Local energies of a spin-½ Heisenberg strip with three sites, one triangle and one square per cell

Each cell n ∈ ℤ has spins aₙ, bₙ and cₙ of length ½ (ħ = 1), and

H = Σₙ [aₙ·bₙ + bₙ·cₙ + aₙ·cₙ + bₙ·aₙ₊₁ + cₙ·bₙ₊₁].

Bound the ground-state energy per cell, e, by Barta's inequality with Jastrow functions.

Bounds are rounded outwards (lower ones down, upper ones up), but a fraction's decimal after ≈ is rounded to the nearest. Gaps come from the printed bounds.

No pattern of turns by π about z, repeating every one or two cells, makes all off-diagonal elements negative. So replace each by minus its size, which gives an energy e′ ≤ e. The gaps below include e − e′. The ground state is then nonnegative, so for any ψ > 0, e′ is an average of the local energy Hψ/ψ per cell over configurations, and at least its minimum. A pattern lists the sites in the order a₁, b₁, c₁, a₂, … and repeats.

For ψ = 1 the local energy is 1.25 on ↑↑↑, −1.75 on ↑↑↓, −2.75 on ↑↓↑, −0.25 on ↑↑↑↑↑↓ and −2.25 on ↑↑↓↓↑↓, and a search of all patterns finds nothing lower than −2.75.

For ψ = Πₙ u^(2 (aᶻₙbᶻₙ + bᶻₙcᶻₙ + bᶻₙaᶻₙ₊₁ + cᶻₙbᶻₙ₊₁)) v^(2 aᶻₙcᶻₙ), lowering aᶻₙ and raising bᶻₙ multiplies ψ by u^(−2bᶻₙ₋₁ + 2cᶻₙ₋₁ + 2cᶻₙ + 2aᶻₙ₊₁) v^(−2cᶻₙ); lowering bᶻₙ and raising cᶻₙ, by u^(−2cᶻₙ₋₁ − 2aᶻₙ − 2aᶻₙ₊₁ + 2bᶻₙ₊₁) v^(2aᶻₙ); lowering aᶻₙ and raising cᶻₙ, by u^(−2bᶻₙ₋₁ + 2bᶻₙ₊₁); lowering bᶻₙ and raising aᶻₙ₊₁, by u^(−2cᶻₙ₋₁ − 2aᶻₙ − 2cᶻₙ + 2bᶻₙ₊₁) v^(2cᶻₙ₊₁); lowering cᶻₙ and raising bᶻₙ₊₁, by u^(−2bᶻₙ + 2aᶻₙ₊₁ + 2cᶻₙ₊₁ + 2aᶻₙ₊₂) v^(−2aᶻₙ) (with the values before the move).

pattern | local energy | at u = 4/5, v = 3/4
↑↑↑ | 1.25 | 1.2500
↑↑↓ | −0.75 − v | −1.5000
↑↓↑ | −0.75 − 2u⁴v⁻¹ | −1.8423
↑↑↑↑↑↓ | 0.25 − 0.5u⁻²v | −0.3359
↑↑↑↓↓↓ | 0.25 − u⁻²v⁻¹ | −1.8333
↑↑↓↑↓↓ | −0.75 − u⁻²v | −1.9219
↑↑↓↓↑↓ | −0.75 − u²v⁻¹ − 0.5u²v | −1.8433
↑↑↓↓↑↓↓↑↑↓↓↑↑↓↑↑↓↓ | −0.75 − (1/3)(v + u²v⁻¹ + u² + u²v + u⁴v⁻¹ + u⁴v) | −1.9422

Each piece of the local energy depends on at most seven consecutive spins, so a configuration is a path through overlapping words, and the lowest is a cycle. The table shows a few, including the lowest from a search of them all, the pattern ↑↑↓↓↑↓↓↑↑↓↓↑↑↓↑↑↓↓, so e ≥ −437/225 ≈ −1.9422.

A matrix-product state of bond dimension 32 gives e ≤ −1.440. Each row below optimizes one factor for every product of z components of its type and of even degree. Distances count places in the order above. The factors printed above were simplified, so a row of the same type can do better. A gap is the distance to −1.440 as a fraction of |e| ≈ 1.440.

products | factors | e ≥ | gap | some lowest patterns | time
pairs, distance ≤ 1 | 3 | −2.594 | 80% | ↑↑↓, ↑↓↑, ↓↑↑ | 0.01 s
pairs, distance ≤ 2 | 6 | −1.921 | 33% | ↑↑↑↓↓↓, ↑↑↓↑↓↓, ↑↑↓↓↓↑ | 0.02 s
pairs, distance ≤ 3 | 9 | −1.918 | 33% | ↑↑↑↓↓↓, ↑↑↓↓↓↑, ↑↓↓↓↑↑ | 0.02 s
pairs, distance ≤ 4 | 12 | −1.895 | 32% | ↑↑↓↓↓↑, ↑↓↑↓↑↓, ↑↓↓↓↑↑ | 0.1 s
pairs, distance ≤ 5 | 15 | −1.888 | 31% | ↑↓↑↓↑↓, ↑↑↓↓↑↑↓↓↑↑↓↓ | 0.5 s
degree ≤ 4, distance ≤ 3 | 12 | −1.917 | 33% | ↑↑↑↓↓↓, ↑↑↓↓↓↑, ↑↓↓↓↑↑ | 0.07 s
degree ≤ 4, distance ≤ 4 | 24 | −1.866 | 30% | ↑↓↑↓↑↓, ↑↑↓↓↑↑↓↓↑↑↓↓ | 0.6 s

So local energies and that state give −1.866 ≤ e ≤ −1.440. The lower bound comes from the optimized factors of the row “degree ≤ 4, distance ≤ 4”, by a separate certificate that is not printed. For comparison, locally translation-invariant density matrices on eleven spins give e ≥ −1.491 (0.9 s), a gap of 0.051, which is 8.4 times narrower than the 0.426 of local energies. Altogether, with those density matrices, −1.491 ≤ e ≤ −1.440.